CH₃ torsion in methyl isocyanate: the A–E splitting

The CH₃ group of methyl isocyanate (SMILES CN=C=O) turns about its C–N bond. In cm⁻¹, on 2π-periodic functions,

H = −11.6 d²/dφ² + V, V = 36(1 − cos 3φ)/2.

V was fitted to MP2/def2-TZVPP energies along a relaxed scan, and F = 11.6 comes from the reduced moment of inertia; the rounded numbers define H.

H mixes the waves exp(imφ) only within a class of m modulo 3. Let E_A and E_E be the lowest levels for m ≡ 0 and m ≡ 1, and bound δ = E_E − E_A. All claims are about this model, not about experiment.

Bounds, including derived ones and any figure marked "at least", are rounded outwards (lower ones down, upper ones up). Widths and ratios come from the printed numbers.

With c = cos 3φ, V = 18 − 18c ≥ 0. The positive function exp(bc) has local energy Hψ/ψ = V + 104.4(bc − b²(1 − c²)). At b = 0.158 that is 15.39376 − 1.5048c + 2.606242c², least at c = 0.289, so by Barta's inequality both levels are at least 15.17.

In plane waves the diagonal is 11.6m² + 18, and m is coupled to m ± 3 by −9. For E_E keep the 3 waves m = −2, 1, 4, whose diagonal entries are 64.4, 29.6, 203.6. The lowest eigenvector of this block is about (0.234, 0.971, 0.049), and gives E_E ≤ 26.9770.

Since V ≥ 0 and E_E ≤ 27, on the omitted waves H − E_E is at least the diagonal matrix 11.6m² − 27, which is 263 at m = −5 and 541.4 at m = 7, and larger beyond. Eliminating them (a Schur complement) therefore takes at most Σₘ H_am H_mb/(11.6m² − 27) from the block, as a matrix in a and b. The corners lose 9²/263 = 0.30798 at m = −2 and 9²/541.4 = 0.14961 at m = 4. With 26.9596 subtracted from its diagonal, the lowered block has the positive pivots 37.13, 0.4590, 0.027. So E_E ≥ 26.9596.

Keeping more waves of least |m| in each class gives:

waves | E_A | E_E | δ | width/final δ | time
1 | [16.1, 18.0] | [24.2, 29.7] | [6.2, 13.6] | 0.71 | 3 ms
3 | [16.46779, 16.47068] | [26.9596, 26.9770] | [10.488, 10.510] | 0.0021 | 8 ms
5 | [16.46792, 16.46793] | [26.96076, 26.96078] | [10.49283, 10.49286] | 2.9×10⁻⁶ | 20 ms

Barta's bound misses E_A by 1.3, or 0.12 times δ, and the Schur bound overtakes it with 1 wave. The two levels' brackets separate with 1 wave. For methyl isocyanate the splitting is 314.56 to 314.57 GHz, 0.905 of the free rotor's value 11.6 cm⁻¹.

Changing one thing at a time:

change | waves | E_A | δ | lower end/10.49283
CD₃ (F = 8.22) | 5 | [15.864, 15.865] | [6.803, 6.804] | 0.648
CT₃ (F = 6.86) | 5 | [15.466, 15.467] | [5.288, 5.289] | 0.504
coefficient 36 lowered to 31 | 5 | [14.360, 14.361] | [10.75, 10.76] | 1.02
coefficient 36 raised to 41 | 5 | [18.520, 18.521] | [10.20, 10.21] | 0.972

Second-order perturbation theory in the coupling 9 gives 11.6 − (9²/11.6)(1/3 + 1/15 − 2/9) = 10.359, which is too low by at least 0.13.

Gaps and ratios use the printed bounds unless stated. Intermediate decimals and uncertified values are each rounded from full precision. The final splitting is the row with 5 waves.